Classical spins with Kitaev and Dzyaloshinskii–Moriya terms on the kagome lattice, with J₁, K₁ and D₁

The infinite kagome lattice consists of the integer points (x, y) with x and y not both even, with metric R² = x² + xy + y². Each site has a classical unit vector S in three dimensions, and each pair of class 1 has the energy J₁ S·S′ + K₁ S_γS′_γ + D₁ n·(S×S′). For the separation (x, y) from S to S′, n is the shortest integer vector along (x + y, −x, −y), and γ is the axis on which n vanishes.

class | R² | example | pairs per site
1 | 1 | (1,0) to (0,1) | 2

Bound the ground-state energy per site, E₀, for (J₁, K₁, D₁) = (−2, 2, −3), (−6, 3, 4), (−3, −4, −3) and (2, −4, 1).

Decimal bounds, including those on singular values, are rounded outwards (lower ones down, upper ones up). Gaps come from the printed bounds.

The Luttinger–Tisza method relaxes |S| = 1 on every site to ⟨|S|²⟩ = 1 on average. The energy is then a quadratic form in Fourier modes, so E₀ ≥ min λ(k), where λ is the lowest eigenvalue of Λ = ½ Σ M e^(ik·r), summed over the separations r from one sublattice to another, with M the matrix of a bond S·MS′. Here k·r = ux + vy, and the sublattices are those of (0,1), (1,0) and (1,1). The nonzero upper entries are
Λ(1x,2x) = J₁ cos(u−v) + K₁ cos(u−v)
Λ(1x,2y) = Λ(1x,2z) = D₁ i sin(u−v)
Λ(1x,3x) = Λ(1y,3y) = J₁ cos u
Λ(1x,3z) = Λ(1y,3z) = D₁ i sin u
Λ(1y,2x) = Λ(1z,2x) = −D₁ i sin(u−v)
Λ(1y,2y) = Λ(1z,2z) = J₁ cos(u−v)
Λ(1z,3x) = Λ(1z,3y) = −D₁ i sin u
Λ(1z,3z) = J₁ cos u + K₁ cos u
Λ(2x,3x) = Λ(2z,3z) = J₁ cos v
Λ(2x,3y) = Λ(2z,3y) = −D₁ i sin v
Λ(2y,3x) = Λ(2y,3z) = D₁ i sin v
Λ(2y,3y) = J₁ cos v + K₁ cos v

Symmetric points of the zone, with some exact eigenvalues, are:
k₁ = (0°, 0°): −J₁ − K₁ (×3), and six more
k₂ = (90°, 0°): −J₁, and eight more
k₃ = (−60°, 60°): (J₁ + K₁)/2, and eight more

For (−2, 2, −3), the largest singular value of M is at most 5.359 in class 1, so term by term E₀ ≥ −2·5.359 ≥ −10.72.
In floating point, λ = −2.8284, −6.8222, −6.4807 at the symmetric points. The least found is −6.8222, at k₂. A grid of N steps along each reciprocal period misses at most B(2π/N)²/8, where B sums bounds on Λ's second derivatives in those phases. With B = 11/2, the grids N = 8, 64, 8192 (refined only where needed, in interval arithmetic) each have the least λ = −6.82217, and so prove E₀ ≥ −7.25, −6.8288, −6.8222, in 0.4 s. The eigenvector at (90°, 0°) would need |S|² = (1.288, 0.856, 0.856) on the sublattices.
Noncoplanar spins, optimized in the 12-site cell with periods (4,0), (0,4) (directions not listed), have energies per site, coupling by coupling, of (−0.92859, −0.07921, −5.79397) and E ≤ −6.8017. So −6.8222 ≤ E₀ ≤ −6.8017. Relative to the size of the upper bound, the gaps were 58% (terms) and 0.30% (Luttinger–Tisza).

For (−6, 3, 4), the largest singular value of M is at most 8.729 in class 1, so term by term E₀ ≥ −2·8.729 ≥ −17.46.
Here λ = −10.1168, −10.8934, −10.0430 at the symmetric points. The least found is −12.9044, at k = (46.9°, 0°). With B = 21/2, the grids N = 8, 64, 8192 have the least λ = −12.8993, −12.9036, −12.90439, and so prove E₀ ≥ −13.71, −12.917, −12.9044, in 0.7 s. The eigenvector there would need |S|² = (1.086, 0.957, 0.957) on the sublattices.
Noncoplanar spins, optimized in the 12-site cell with periods (2,0), (−4,8) (directions not listed), have energies (−9.55966, 1.39857, −4.71447) and E ≤ −12.8755. So −12.9044 ≤ E₀ ≤ −12.8755. The gaps were 36% (terms) and 0.22% (Luttinger–Tisza).

For (−3, −4, −3), the largest singular value of M is at most 8.558 in class 1, so term by term E₀ ≥ −2·8.558 ≥ −17.12.
Here λ = −9, −8.6480, −7.7074 at the symmetric points. The least found is −10.7674, at k = (45.2°, 22.6°). With B = 19/2, the grids N = 8, 64, 8192 each have the least λ = −10.7674, and so prove E₀ ≥ −11.50, −10.779, −10.7675, in 0.8 s. The eigenvector there would need |S|² = (1.06, 0.88, 1.06) on the sublattices.
Noncoplanar spins, optimized in the 24-site cell with periods (2,2), (8,−8) (directions not listed), have energies (−4.91765, −2.56608, −3.19166) and E ≤ −10.6753. So −10.7675 ≤ E₀ ≤ −10.6753. The gaps were 60% (terms) and 0.86% (Luttinger–Tisza).

For (2, −4, 1), the largest singular value of M is at most 3.415 in class 1, so term by term E₀ ≥ −2·3.415 ≥ −6.83.
Here λ = −4, −2.4893, −1.9495 at the symmetric points. The least found is −4, at k₁. With B = 7/2, the grids N = 8, 64, 8192 each have the least λ = −4, and so prove E₀ ≥ −4.27, −4.0043, −4.0001.
Collinear spins with periods (2,0), (0,2), pointing along [0,0,1] at (1,0); [0,0,−1] at (0,1), (1,1), have energies (−4/3, −8/3, 0) and E = −4. So −4.0001 ≤ E₀ ≤ −4. The gaps were 71% (terms) and 0.0025% (Luttinger–Tisza, all from the grid and rounding).